Partition function of an Ising spin glass on the complete bipartite graph K(3,6)

Spins σ = ±1 on sites a to i have H = −ΣJσσ′ over 18 bonds.
J = 1: ad, af, ah, bd, be, bf, bh, bi, ce, cf, cg, ch, ci
J = −1: ae, ag, ai, bg, cd
Bound ln Z at kT = 2.

Bounds are rounded outwards (lower ones down, upper ones up), and the gaps between them come from the printed numbers.

As a trial state, keep only the tree ad, ag, bf, bg, bh, cd, ce, ci. Correlations multiply along it, with t = tanh(1/2) = 0.4621, so the other bonds' J⟨σσ⟩ are: ae via dc, t³; af via gb, t³; ah via gb, t³; ai via dc, t³; bd via ga, t³; be via gadc, −t⁵; bi via gadc, −t⁵; cf via dagb, −t⁵; cg via da, t³; ch via dagb, −t⁵. Gibbs–Bogoliubov adds (6t³ − 4t⁵)/T to 9 ln 2 + 8 ln cosh(1/2), so ln Z ≥ 7.453. Retuning the tree's correlations gives 7.647, with ag moving most, to −0.76.

If a random tree contains each bond with probability ρ, then H is the mean of tree models with couplings J/ρ, and convexity bounds ln Z from above. With the three trees
ad, ae, af, ai, be, bh, ce, cg
ag, ah, bd, bf, bg, bi, cd, ce
ad, ae, af, bi, cf, cg, ch, ci
equally likely, ln Z ≤ 9 ln 2 + 4 ln cosh(3/4) + 4 ln cosh(3/2) ≤ 10.694. Over all 8,748 spanning trees, ρ is the effective resistance: 4/9 on every bond. That gives 10.495.

Any n sites can hold Σρ ≤ n − 1, and within that limit the best ρ evens out |J|/ρ. The densest part is the whole graph, with Σ|J| = 18 for eight tree bonds. So ln Z ≤ 9 ln 2 + 8 ln cosh(9/8) ≤ 10.495, whatever the signs.

Splitting Z by the relative signs of some spins merges them into one, which feels the sum of their fields. Each line bounds one branch's ln Z with its own best ρ, after any constant ΣJσσ′/T among the merged spins.
a = b: field 2d + 2f − 2g + 2h; 8 ln 2 + 5 ln cosh(6/5) + 2 ln cosh(1/2) ≤ 8.754
a = −b: field −2e − 2i; 8 ln 2 + 3 ln cosh(1) + 4 ln cosh(1/2) ≤ 7.327
a = b = c: field d + e + 3f − g + 3h + i; 7 ln 2 + 2 ln cosh(3/2) + 4 ln cosh(1/2) ≤ 7.0434
a = b = −c: field 3d − e + f − 3g + h − i; 7 ln 2 + 2 ln cosh(3/2) + 4 ln cosh(1/2) ≤ 7.0434
a = −b = c: field −d − e + f + g + h − i; 7 ln 2 + 6 ln cosh(1/2) ≤ 5.5728
a = −b = −c: field d − 3e − f − g − h − 3i; 7 ln 2 + 2 ln cosh(3/2) + 4 ln cosh(1/2) ≤ 7.0434
The table sums Z over the branches, giving each its own retuned tree for the lower bound. The spins are picked greedily for the upper bound, in an untimed search. Gaps are relative to ln Z − 9 ln 2, which by enumeration is 1.978.
spins merged | ln Z ≥ | ln Z ≤ | gap | time
ab | 8.084 | 8.970 | 45% | 0.06 s
abc | 8.215 | 8.216 | 0.051% | 0.01 s

Of 45 rings of 4 bonds, 24 are frustrated. Enumeration gives the levels −10 (×6), −8 (×24), −6 (×38), −4 (×48), … and ln Z = 8.216. Bethe's choice ρ = 1 gives 8.400, which the bounds already show to be too high. At other temperatures, without branching, ln Z is bounded as follows.
T | tree ≥ | exact | reweighted ≤
8 | 6.30 | 6.38 | 6.56
4 | 6.51 | 6.78 | 7.45
1 | 11.70 | 12.31 | 18.79
1/2 | 21.42 | 21.86 | 36.70